Bose–Hubbard model on the triangular lattice at fixed chemical potential: moment bootstrap

Each site of the infinite triangular lattice holds any number of bosons, n = b†b. A site has 6 neighbours.
H = −Σ_⟨ij⟩ (b_i†b_j + h.c.) + 5 Σ n_i(n_i − 1) − 2 Σ n_i.
Bound e, the lowest energy per site over all particle numbers.

Bounds and proved ranges are rounded outwards (lower ends down, upper ends up). Gaps come from the rounded bounds.

For a first lower bound, dropping (b_i − b_j)†(b_i − b_j) ≥ 0 from every bond leaves 5n(n − 1) − 8n on each site. For n = 0, 1, 2, … this convex function starts 0, −8, −6, 6, so e ≥ −8.

Trial states give the upper bounds −4.740 from a mean-field product with ⟨n⟩ = 1.08 and |⟨b⟩| = 0.95; −4.780 from a product of clusters of 4 sites.

The bootstrap works with the moments of a large periodic lattice's ground state, which stays a ground state when averaged over the space group, complex conjugation and the global phase. Let 1 be a neighbour of site 0, and average over the choices. Then
e = −2⟨n⟩ + 5⟨b†²b²⟩ − 6⟨b₀†b₁⟩.
Minimizing this under constraints that the ground state obeys gives a lower bound. For any operators O, the matrix ⟨O†O′⟩ is positive (positivity), and ⟨[H, O]⟩ = 0 (stationarity). As no O can lower the energy, the matrix G(O, O′) = ½⟨O†[H, O′] + O′†[H, O]⟩ is positive too (stability). For example,
G(b, b) = 2⟨n⟩ − 10⟨b†²b²⟩ + 6⟨b₀†b₁⟩
G(b†, b†) = −2 + 18⟨n⟩ + 10⟨b†²b²⟩ − 6⟨b₀†b₁⟩
G(n, n) = 6⟨b₀†b₁⟩
G(b², b²) = −6⟨b†²b²⟩ − 20⟨b†³b³⟩ + 12⟨b₀†²b₀b₁⟩
G(b†b², b†b²) = −8⟨b†²b²⟩ − 28⟨b†³b³⟩ − 10⟨b†⁴b⁴⟩ + 12⟨b₀†²b₀b₁⟩ + 6⟨b₀†³b₀²b₁⟩
G(b†², b†²) = 12 + 144⟨n⟩ + 126⟨b†²b²⟩ + 20⟨b†³b³⟩ − 24⟨b₀†b₁⟩ − 12⟨b₀†²b₀b₁⟩
G(b, b†b²) = −8⟨b†²b²⟩ − 10⟨b†³b³⟩ + 6⟨b₀†²b₀b₁⟩

The first rung is positivity for the operators 1, b₀², b₀³, and b, b† and n on site 0 and its 6 neighbours. Later rungs add stationarity and stability, which grow with the moments in use, and these groups of operators with their adjoints (not counting any that the first rung has):
hops (12 operators): b_i†b_j, n_j on bonds at site 0
far (24 operators): b within two steps
cubics (62 operators): b_i, n_i b_i, n_i b_j, b_i†b_j² on the hops' bonds
pairs (25 operators): b_i², b_i b_j there
quartics (37 operators): b_i†²b_i², b_i†²b_i b_j, n_i n_j there
integers: ⟨O†(n₀ − m)(n₀ − m − 1)O′⟩ is positive, for m = 0…3 and O of degree 2 or less
Each dual certificate is checked in interval arithmetic. Its residual is controlled by a priori bounds ⟨b†ᵏbᵏ⟩ ≤ 1.8, 1.5, 1.3, 1.4, … for k = 1, 2, …, which follow from G(bᵏ, bᵏ) ≥ 0.

Each row keeps the earlier constraints. Where there was a choice, the first column shows the gap that each candidate would leave, and the best was taken. Gaps to −4.780 are relative to the size of the best trial state's hopping energy, which is 5.46.
gap if added | added | moments | largest matrix | e ≥ | gap | seconds (other candidates excluded)
– | first rung | 9 | 8 | −8.451 | 67% | 0.02
– | stationarity and stability | 14 | 8 | −8.451 | 67% | 0.02
hops 14%, far 67%, cubics 14%, pairs 67%, quartics 49%, integers 59% | hops | 61 | 20 | −5.521 | 14% | 0.05
far 14%, cubics 8.3%, pairs 9.6%, quartics 7.2%, integers 14% | quartics | 168 | 57 | −5.172 | 7.2% | 0.2
far 7.2%, cubics 6.2%, pairs 7.0%, integers 6.9% | cubics | 406 | 57 | −5.121 | 6.2% | 0.9
far 5.0%, pairs 6.2%, integers 6.2% | far | 527 | 57 | −5.051 | 5.0% | 2
pairs 5.0%, integers 4.9% | integers | 527 | 57 | −5.050 | 4.9% | 2
– | pairs | 527 | 57 | −5.047 | 4.9% | 2
The last rung has 51 stationarity equations. Its gap is 9.9% without stability, 8.3%* without quartics, 6.9% without hops, 6.7% without cubics, 6.2% without far, 5.0% without integers and still 4.9% without pairs or without stationarity. An asterisk means that the solver stalled short of the optimum, and the entry is the best that was certified with those constraints or some of them.

Some optimal moments of the first and last rungs follow. They are uncertified, and quantities at an optimum use their unrounded values. Extremizing a moment on the last rung, with the energy held below the best trial state's, proves a range for it. A dash marks a first-rung moment that isn't in e.
moment | first rung | last rung | proved range
⟨n⟩ | 1.30 | 1.10 | 1.00 to 1.19
⟨b†²b²⟩ | 0.39 | 0.55 | 0.40 to 0.67
⟨b₀†b₁⟩ | 1.30 | 0.93 | 0.79 to 1.00
⟨n₀n₁⟩ | – | 1.15 | 0.94 to 1.34
⟨b†³b³⟩ | – | 0.12 | 0.06 to 0.17
At the last optimum, G(b, b†b²)² ≤ G(b, b) G(b†b², b†b²) reads 1.33² ≤ 2.30 × 2.07. The bounds leave open whether the density is exactly 1. In all, −5.047 ≤ e ≤ −4.780. Fitted to the last rung's moments, the operator A ≈ b₀ + 0.86n₀b₀ − 0.25 Σ_j b_j + 0.024n₀ Σ_j b_j − 0.063 Σ_j n_j b_j has ⟨A†A⟩ = 0.00040 before rounding, against 1.1 for its first term alone, so its square is a nearly tight constraint.

With stationarity, stability, hops, quartics and cubics added, at other chemical potentials:
coefficient of Σ n | e ≥ | trial state's e | ⟨n⟩
3 | −0.96 | −0.77 | 0.35 to 0.64
1/2 | −2.70 | −2.40 | 0.66 to 0.96
−9/2 | −8.21 | −7.82 | 1.20 to 1.49
−7 | −11.96 | −11.52 | 1.46 to 1.75